Anticommutation bounds for the Kitaev–Heisenberg model on a 13-site fragment of the honeycomb lattice

With Pauli matrices X, Y, Z on 13 sites, H is the sum of
2XᵢXⱼ + YᵢYⱼ + ZᵢZⱼ on i–j = 4–5, 6–10, 7–11
XᵢXⱼ + 2YᵢYⱼ + ZᵢZⱼ on i–j = 1–4, 2–3, 6–7, 8–12, 11–13
XᵢXⱼ + YᵢYⱼ + 2ZᵢZⱼ on i–j = 3–6, 4–7, 5–8, 9–10, 11–12
Bound its lowest eigenvalue E₀.

Bounds, including those on the stars' eigenvalues, are rounded outwards (lower ones down, upper ones up). Percentages come from the printed bounds.

The 39 terms alone give E₀ ≥ −13×2 − 26×1 = −52. If strings P anticommute in pairs, (Σ cP)² = Σ c². Split H into such groups, and add up their minima:
  2X₄X₅ + 2Y₁Y₄ + 2Z₄Z₇ ≥ −√12
  Y₄Y₅ + Z₁Z₄ + X₄X₇ ≥ −√3
  Z₄Z₅ + X₁X₄ + Y₄Y₇ ≥ −√3
  2X₆X₁₀ + 2Y₆Y₇ + 2Z₃Z₆ ≥ −√12
  Y₆Y₁₀ + 2Z₉Z₁₀ ≥ −√5
  Z₆Z₁₀ + X₆X₇ + Y₃Y₆ ≥ −√3
  2X₇X₁₁ + 2Y₁₁Y₁₃ + 2Z₁₁Z₁₂ ≥ −√12
  Y₇Y₁₁ + Z₁₁Z₁₃ + X₁₁X₁₂ ≥ −√3
  Z₇Z₁₁ + X₁₁X₁₃ + Y₁₁Y₁₂ ≥ −√3
  2Y₂Y₃ + X₃X₆ ≥ −√5
  X₈X₁₂ + Y₅Y₈ ≥ −√2
  2Y₈Y₁₂ + 2Z₅Z₈ ≥ −√8
  Z₈Z₁₂ + X₅X₈ ≥ −√2
  the 5 terms left, one by one, ≥ −5
So E₀ ≥ −3×√12 − 5×√3 − 2×√5 − 5×1 − 2×√2 − √8 ≥ −34.182.

Halving some terms between two groups does better:
  2X₄X₅ + 2Y₁Y₄ + 2Z₄Z₇ ≥ −√12
  Y₄Y₅ + Z₁Z₄ + X₄X₇ ≥ −√3
  Z₄Z₅ + X₁X₄ + Y₄Y₇ ≥ −√3
  X₆X₁₀ + 2Y₆Y₇ + Z₃Z₆ ≥ −√6
  X₆X₁₀ + 2Z₉Z₁₀ ≥ −√5
  0.5Y₆Y₁₀ + Z₆Z₇ + 0.5X₃X₆ ≥ −√1.5
  0.5Y₆Y₁₀ + X₉X₁₀ ≥ −√1.25
  0.5Z₆Z₁₀ + X₆X₇ + 0.5Y₃Y₆ ≥ −√1.5
  0.5Z₆Z₁₀ + Y₉Y₁₀ ≥ −√1.25
  2X₇X₁₁ + 2Y₁₁Y₁₃ + 2Z₁₁Z₁₂ ≥ −√12
  Y₇Y₁₁ + Z₁₁Z₁₃ + X₁₁X₁₂ ≥ −√3
  Z₇Z₁₁ + X₁₁X₁₃ + Y₁₁Y₁₂ ≥ −√3
  X₂X₃ + 0.5Y₃Y₆ ≥ −√1.25
  2Y₂Y₃ + Z₃Z₆ ≥ −√5
  Z₂Z₃ + 0.5X₃X₆ ≥ −√1.25
  X₈X₁₂ + Y₅Y₈ ≥ −√2
  2Y₈Y₁₂ + 2Z₅Z₈ ≥ −√8
  Z₈Z₁₂ + X₅X₈ ≥ −√2
So E₀ ≥ −2×√12 − 4×√3 − √6 − 2×√5 − 2×√1.5 − 4×√1.25 − 2×√2 − √8 ≥ −33.357.

Or split H into stars, each with half of each of one site's bonds. Their lowest eigenvalues are at least −2 for {1,2,9,13}, −2.68 for {3,5,8,10,12} and −3.346 for {4,6,7,11}, so E₀ ≥ −34.784.

From above, take a stabilizer state with X₁X₄ = Y₁Y₄ = X₂X₃ = Y₂Y₃ = X₆X₇ = Y₆Y₇ = X₅X₈ = Y₅Y₈ = X₉X₁₀ = Y₉Y₁₀ = X₁₁X₁₂ = Y₁₁Y₁₂ = −1. Then Z₁Z₄ = −X₁X₄·Y₁Y₄ = −1, Z₂Z₃ = −X₂X₃·Y₂Y₃ = −1, Z₆Z₇ = −X₆X₇·Y₆Y₇ = −1, Z₅Z₈ = −X₅X₈·Y₅Y₈ = −1, Z₉Z₁₀ = −X₉X₁₀·Y₉Y₁₀ = −1 and Z₁₁Z₁₂ = −X₁₁X₁₂·Y₁₁Y₁₂ = −1. The other 21 terms average 0, as each anticommutes with one of these (X₄X₅ with Y₁Y₄, Y₄Y₅ with X₁X₄, Z₄Z₅ with X₁X₄, X₆X₁₀ with Y₆Y₇, Y₆Y₁₀ with X₆X₇, Z₆Z₁₀ with X₆X₇, X₇X₁₁ with Y₆Y₇, Y₇Y₁₁ with X₆X₇, …). So E₀ ≤ −6×2 − 12×1 = −24.

A Lanczos vector on 8192 states certifies E₀ ≤ −29.94673. Relative to that upper bound, the groups are 11% off, the stars 16% and the stabilizer state 20%. A moment bound minimizes ⟨H⟩ requiring only ⟨O†O⟩ ≥ 0, for O in the span of 1 and:
  the 39 single Paulis (234 moments after symmetry): no gain over −52
  the 39 terms, knowing only which anticommute (Lovász): E₀ ≥ −33.218, 11% off
  the terms, with their true products (639 moments, 0.3 s): E₀ ≥ −32.483, 8.5% off
  + all strings on a site or bond (1515 moments, 1 s): E₀ ≥ −30.849, 3.0% off

Uncertified means of each type of term:
term | Lovász | last relaxation | a ground state
XX on 4–5, 6–10, 7–11 | −0.529 | −0.462 | −0.409
YY on 4–5, 6–10, 7–11 | −0.529 | −0.442 | −0.390
ZZ on 4–5, 6–10, 7–11 | −0.529 | −0.445 | −0.382
XX on 1–4, 2–3, 6–7, … | −0.710 | −0.668 | −0.686
YY on 1–4, 2–3, 6–7, … | −0.710 | −0.711 | −0.730
ZZ on 1–4, 2–3, 6–7, … | −0.710 | −0.707 | −0.718
XX on 3–6, 4–7, 5–8, … | −0.634 | −0.535 | −0.508
YY on 3–6, 4–7, 5–8, … | −0.634 | −0.572 | −0.547
ZZ on 3–6, 4–7, 5–8, … | −0.634 | −0.589 | −0.558